Moment hierarchy for the spin-1/2 XYZ model on the trellis lattice with centred triangles, J = (1, 1, 1, 1, 1), η = 0.5, Δ = −0.3

Spins 1/2 with Pauli matrices X, Y, Z sit on the infinite trellis lattice with centred triangles. Its 2D cell has four sites (A1, A2, B1, B2), and A1(1,0) is A1 shifted by (1,0) cells. Each cell's eleven bonds form five symmetry classes:
class 1, J₁ = 1: A1–A1(1,0), A2–A2(1,0) (making chains)
class 2, J₂ = 1: A1–A2, A1–A2(1,0) (making chains)
class 3, J₃ = 1: A1–A2(0,1) (making dimers)
class 4, J₄ = 1: A1–B1, A2–B2 (spokes, making dimers)
class 5, J₅ = 1: A1–B2, A1–B2(1,0), A2–B1, A2–B1(−1,0) (spokes, making chains)
H = Σ J (XᵢXⱼ + η YᵢYⱼ + Δ ZᵢZⱼ) counts each bond once, with η = 0.5 and Δ = −0.3. Bound the ground-state energy per site, e.

Bounds and proved ranges are rounded outwards (lower ends down, upper ends up). Gaps and percentages come from the printed numbers.

Let x₁, x₂, x₃, x₄, x₅ be the means of ⟨XX⟩ over each class, y₁, y₂, y₃, y₄, y₅ those of ⟨YY⟩ over each class and z₁, z₂, z₃, z₄, z₅ those of ⟨ZZ⟩ over each class. Then e = 0.5 x₁ + 0.5 x₂ + 0.25 x₃ + 0.5 x₄ + x₅ + 0.25 y₁ + 0.25 y₂ + 0.125 y₃ + 0.25 y₄ + 0.5 y₅ − 0.15 z₁ − 0.15 z₂ − 0.075 z₃ − 0.15 z₄ − 0.3 z₅. One bond splits into blocks with ZZ = −1 and 1, with levels −1.2, 1.8, −0.8, 0.2. Term by term, e ≥ −(11/4) × 1.2 = −3.3000.

Any state bounds e from above. These repeat a unit along the given cell vectors, perhaps with commuting or disjoint gates on top, so that interval arithmetic can evaluate them on the infinite lattice.
optimized unit | repeated by | e ≤
eight unentangled spins | (2,0) (1,−1) | −1.25 + 10⁻⁶
eight spins with 22 commuting gates exp(−iθSᶻSᶻ), one a bond, in local axes | (2,0) (1,−1) | −1.2847
one 16-site cluster | (3,1) (1,−1) | −1.2829
one 16-site cluster joined by three 4-site gates | (3,−1) (1,1) | −1.2859

The matrix ⟨P†Q⟩ over any list of operators is positive semidefinite in every state. A ground state averaged over symmetries keeps its energy, so entries can be equated under translations and 4 point operations, and many vanish or coincide by spin symmetries and time reversal. Optimizing over the remaining entries, or moments, is a semidefinite program, whose dual certificate is verified in interval arithmetic. Lists are centred on A1 and B1, with 1 included, and reach is the sum of an operator's sites' distances from the centre, in bonds. For example, with A1, A1(1,0), A2, A2(0,1) as sites 0 to 3, the matrix's real part includes
P \ Q | X₀ | X₁ | X₂ | iZ₀Y₂ | iZ₀Y₃
X₀ | 1 | x₁ | x₂ | y₂ | y₃
X₁ | x₁ | 1 | ⟨X₁X₂⟩ | 0 | 0
X₂ | x₂ | ⟨X₁X₂⟩ | 1 | −z₂ | 0
iZ₀Y₂ | y₂ | 0 | −z₂ | 1 | ⟨Y₂Y₃⟩
iZ₀Y₃ | y₃ | 0 | 0 | ⟨Y₂Y₃⟩ | 1

rung | operators added (how many at each centre) | moments | e ≥ | relative gap to −1.2859 | seconds
1 | X, Y, Z to reach 1 (27+12); H's own bond strings to reach 1 (24+9) | 45 | −1.3972 | 8.7% | <0.1
2 | X, Y, Z to reach 4 (273+207); H's own bond strings to reach 2 (51+18) | 879 | −1.3391 | 4.1% | 1
3 | other Pauli strings on bonds to reach 2 (102+36) | 1143 | −1.3064 | 1.6% | 1
4 | X, Y, Z to reach 6 (588+489); other Pauli strings on bonds to reach 4 (348+180) | 4443 | −1.3061 | 1.6% | 40

Starting from rung 3's −1.3064, each group of operators is either dropped or extended by one shell, and the extensions' gains were used to choose rung 4:
operators | e ≥ if dropped | next reach (how many) | moments | e ≥ if extended
X, Y, Z | −1.3391 | 5 (417+348) | 1491 | −1.3062
H's own bond strings | −1.3484 | 3 (120+63) | 2223 | −1.3064
other Pauli strings on bonds | −1.3391 | 3 (240+126) | 2586 | −1.3063
Dropping H's own bond strings costs most, 0.042 or 205% of that rung's gap.

Rung 4 raises the −3.3000 found by hand to −1.3061, with a separate certificate that isn't printed. So −1.3061 ≤ e ≤ −1.2859, which is 0.0359 to 0.0561 below the unentangled state's −1.25. Diagonalizing 16 sites with periods (3,−1) (1,1) gives an uncertified −1.2859. Minimizing and maximizing a mean under rung 3 and e ≤ −1.2859 bounds it too.
symmetry-averaged mean | rung 4, uncertified | best trial state | proved range
x₁ | −0.930 | −0.976 | −0.993 to −0.723
x₂ | 0.017 | 0.002 | −0.046 to 0.086
x₃ | −0.948 | −0.977 | not run
x₄ | −0.955 | −0.980 | not run
x₅ | −0.019 | 0.005 | not run
y₁ | −0.032 | −0.020 | not run
y₂ | −0.053 | −0.036 | not run
y₃ | −0.100 | −0.026 | not run
y₄ | −0.104 | −0.050 | not run
y₅ | −0.115 | −0.078 | not run
z₁ | −0.025 | −0.024 | not run
z₂ | 0.044 | 0.028 | not run
z₃ | −0.069 | −0.025 | not run
z₄ | −0.087 | −0.048 | not run
z₅ | 0.048 | 0.032 | −0.079 to 0.189
XX on A1–B1(1,0) (2 steps) | 0.932 | not run | 0.501 to 0.993
XX on A1–B1(0,1) (2 steps) | 0.026 | not run | −0.099 to 0.152
XX on A1–B2(1,1) (3 steps) | −0.931 | not run | −0.993 to −0.499
XX on A1–B1(1,1) (3 steps) | −0.070 | not run | not run
XX on A1–B2(2,1) (4 steps) | 0.920 | not run | not run

At other values of Δ, rung 3 and a state with commuting gates, its repeating unit and angles chosen afresh for each row, give these bounds, beside some of the rung's uncertified means:
Δ | e ≥ | e ≤ | relative gap | z₁ | z₂ | z₃ | z₄ | z₅ | XX on A1–B1(1,0)
−0.9 | −2.5112 | −2.5021 | 0.36% | 0.98 | 0.98 | 0.98 | 0.99 | 0.99 | 0.01
−0.7 | −1.9737 | −1.9578 | 0.81% | 0.96 | 0.97 | 0.96 | 0.97 | 0.97 | 0.02
−0.5 | −1.4578 | −1.4167 | 2.9% | 0.85 | 0.86 | 0.85 | 0.87 | 0.87 | 0.10
−0.1 | −1.3300 | −1.2969 | 2.6% | −0.08 | 0.003 | −0.13 | −0.21 | −0.03 | 0.87
0.1 | −1.3859 | −1.3296 | 4.2% | −0.11 | −0.01 | −0.18 | −0.29 | −0.09 | 0.77
0.5 | −1.5684 | −1.4358 | 9.2% | −0.16 | 0.02 | −0.30 | −0.40 | −0.21 | 0.53